The best order of 9 unequal ions in a linear harmonic trap

9 classical particles move on the x axis: 3 of kind A (charge q = 1, trap energy 0.5x²), 5 of kind B (charge q = 2, trap energy x²) and 1 of kind C (charge q = 3, trap energy 1.5x²). A pair at distance r adds qq′/r. Find the order in the ground state, and enclose its energy E₀.

Bounds, including the cost of other orders, are rounded outwards (lower ones down, upper ones up), and the closest rival's energy down and its slack up. Percentages come from the printed bounds.

Clusters first. Write each trap energy as kx²/2. The k total 16, so Lagrange's identity bounds the trap energy below by Σ_pairs kk′r²/32, and each pair can be minimized alone.
pair | number | energy | best r | minimum
AA | 3 | (1/32)r² + 1/r | 2.52 | 0.5953
AB | 15 | (1/16)r² + 2/r | 2.52 | 1.1906
AC | 3 | (3/32)r² + 3/r | 2.52 | 1.7858
BB | 10 | (1/8)r² + 4/r | 2.52 | 2.3811
BC | 5 | (3/16)r² + 6/r | 2.52 | 3.5717
So E₀ ≥ 66.67. The sum of a triple's three such pair energies has the minimum (certified as below) AAA 1.9925 (×1), ABA 3.2451 (×15), ACA 4.4668 (×3), ABB 5.2323 (×30), ACB 7.0878 (×15), BBB 7.9699 (×10), BCB 10.5000 (×10). Each pair lies in 7 triples, and dividing the total by 7 gives E₀ ≥ 73.15. The 126 clusters of 4, divided by 21, give 78.36. The 126 clusters of 5, divided by 35, give 82.53.

In a fixed order each pair energy is convex in x′ − x, so it lies above its tangent at trial positions, a constant force qq′/r². The particles then decouple. With G the net force on one from the others, minimizing kx²/2 − Gx gives E ≥ E_trial − Σ (kx − G)²/(2k) for that whole order. Take AABBCBBBA at −3.557, −2.82, −2.025, −1.147, −0.189, 0.757, 1.607, 2.538, 3.486. For each later particle, a row gives the distance, the pair energy and the force on that particle.
A₁ | 0.737, 1.35685, 1.841 | 1.532, 1.30548, 0.8521 | 2.41, 0.82988, 0.3443 | 3.368, 0.89074, 0.2645 | 4.314, 0.46361, 0.1075 | 5.164, 0.3873, 0.075 | 6.095, 0.32814, 0.0538 | 7.043, 0.14198, 0.0202
A₂ | 0.795, 2.51572, 3.1644 | 1.673, 1.19546, 0.7146 | 2.631, 1.14025, 0.4334 | 3.577, 0.55913, 0.1563 | 4.427, 0.45177, 0.102 | 5.358, 0.37327, 0.0697 | 6.306, 0.15858, 0.0251
B₃ | 0.878, 4.55581, 5.1888 | 1.836, 3.26797, 1.7799 | 2.782, 1.43781, 0.5168 | 3.632, 1.10132, 0.3032 | 4.563, 0.87662, 0.1921 | 5.511, 0.36291, 0.0659
B₄ | 0.958, 6.26305, 6.5376 | 1.904, 2.10084, 1.1034 | 2.754, 1.45243, 0.5274 | 3.685, 1.08548, 0.2946 | 4.633, 0.43169, 0.0932
C₅ | 0.946, 6.34249, 6.7045 | 1.796, 3.34076, 1.8601 | 2.727, 2.20022, 0.8068 | 3.675, 0.81633, 0.2221
B₆ | 0.85, 4.70588, 5.5363 | 1.781, 2.24593, 1.261 | 2.729, 0.73287, 0.2685
B₇ | 0.931, 4.29646, 4.6149 | 1.879, 1.0644, 0.5665
B₈ | 0.948, 2.1097, 2.2254
particle | G | kx | slack
A₁ | −3.5584 | −3.557 | 9.8×10⁻⁷
A₂ | −2.8245 | −2.82 | 1.0×10⁻⁵
B₃ | −4.0302 | −4.05 | 9.8×10⁻⁵
B₄ | −2.3085 | −2.294 | 5.3×10⁻⁵
C₅ | −0.5781 | −0.567 | 2.1×10⁻⁵
B₆ | 1.5227 | 1.514 | 1.9×10⁻⁵
B₇ | 3.2226 | 3.214 | 1.8×10⁻⁵
B₈ | 5.0675 | 5.076 | 1.8×10⁻⁵
A₉ | 3.4869 | 3.486 | 4.1×10⁻⁷
The rows' pair energies sum to 5.70398 + 6.39418 + 11.60244 + 11.33349 + 12.6998 + 7.68468 + 5.36086 + 2.1097, and the trap adds 31.44518. The minimum for AABBCBBBA is therefore in [94.33407, 94.33431].

trial for AABBCBBBA | lower | upper | gap/E₀
equal spacing 0.9 from −3.8, matched to the equilibrium | 92.1 | 94.7 | 2.8%
equilibrium rounded to 0.1 | 92.5 | 94.5 | 2.1%
equilibrium rounded to 0.01 | 94.323 | 94.335 | 0.013%
equilibrium rounded to 0.001 | 94.33407 | 94.33431 | 0.00025%
Measured from the final upper bound, the cluster bounds leave 29%, 22%, 17% and 13%.

The closest rival, AABBBCBBA, taken at −3.566, −2.831, −2.037, −1.168, −0.342, 0.6, 1.585, 2.524, 3.475, has the unbalanced forces −0.003, 0.011, −0.013, 0.008, −0.009, 0.004, 0.005, −0.006, 0.0004, so it can't go below its energy less its slack, 94.3679 − 0.0002 = 94.3677. Certifying all 252 orders (up to reflection) at their equilibria, in interval arithmetic, took 0.6 s. The table has the lowest 14 and the highest two.
rank | order | spacings | E, at least
1 | AABBCBBBA | 0.74, 0.80, 0.88, 0.96, 0.95, 0.85, 0.93, 0.95 | 94.33429
2 | AABBBCBBA | 0.74, 0.79, 0.87, 0.83, 0.94, 0.99, 0.94, 0.95 | 94.3679
3 | AABCBBBBA | 0.74, 0.80, 1.02, 0.95, 0.82, 0.84, 0.93, 0.95 | 94.4216
4 | AABBBBCBA | 0.73, 0.79, 0.87, 0.82, 0.81, 0.96, 1.08, 0.96 | 94.531
5 | ABABCBBBA | 0.94, 0.74, 0.70, 0.95, 0.94, 0.85, 0.93, 0.95 | 94.537
6 | ABABBCBBA | 0.94, 0.74, 0.69, 0.82, 0.94, 0.98, 0.94, 0.95 | 94.576
7 | ABACBBBBA | 0.94, 0.75, 0.82, 0.94, 0.81, 0.84, 0.93, 0.95 | 94.596
8 | ABBACBBBA | 0.95, 0.92, 0.68, 0.77, 0.94, 0.85, 0.93, 0.95 | 94.613
9 | AACBBBBBA | 0.75, 0.94, 0.98, 0.81, 0.81, 0.84, 0.93, 0.95 | 94.632
10 | ABBABCBBA | 0.94, 0.92, 0.67, 0.65, 0.93, 0.98, 0.94, 0.95 | 94.683
11 | ABBBACBBA | 0.95, 0.92, 0.84, 0.65, 0.76, 0.98, 0.94, 0.95 | 94.688
12 | AABBCBBAB | 0.74, 0.80, 0.88, 0.96, 0.94, 0.84, 0.74, 0.82 | 94.691
13 | AABBBCBAB | 0.74, 0.79, 0.87, 0.82, 0.94, 0.98, 0.74, 0.83 | 94.719
14 | ABABBBCBA | 0.94, 0.74, 0.69, 0.81, 0.81, 0.96, 1.08, 0.96 | 94.742
251 | BBBBAAABC | 1.02, 0.87, 0.80, 0.61, 0.48, 0.48, 0.65, 1.08 | 96.84
252 | BBBAAABBC | 1.01, 0.86, 0.63, 0.47, 0.47, 0.62, 0.83, 1.09 | 96.91
The first equilibrium's energy is at most 94.33430. So 94.33429 ≤ E₀ ≤ 94.33430, and the ground state is AABBCBBBA. Any inequivalent order costs at least 0.033 more, about 0.035% of E₀.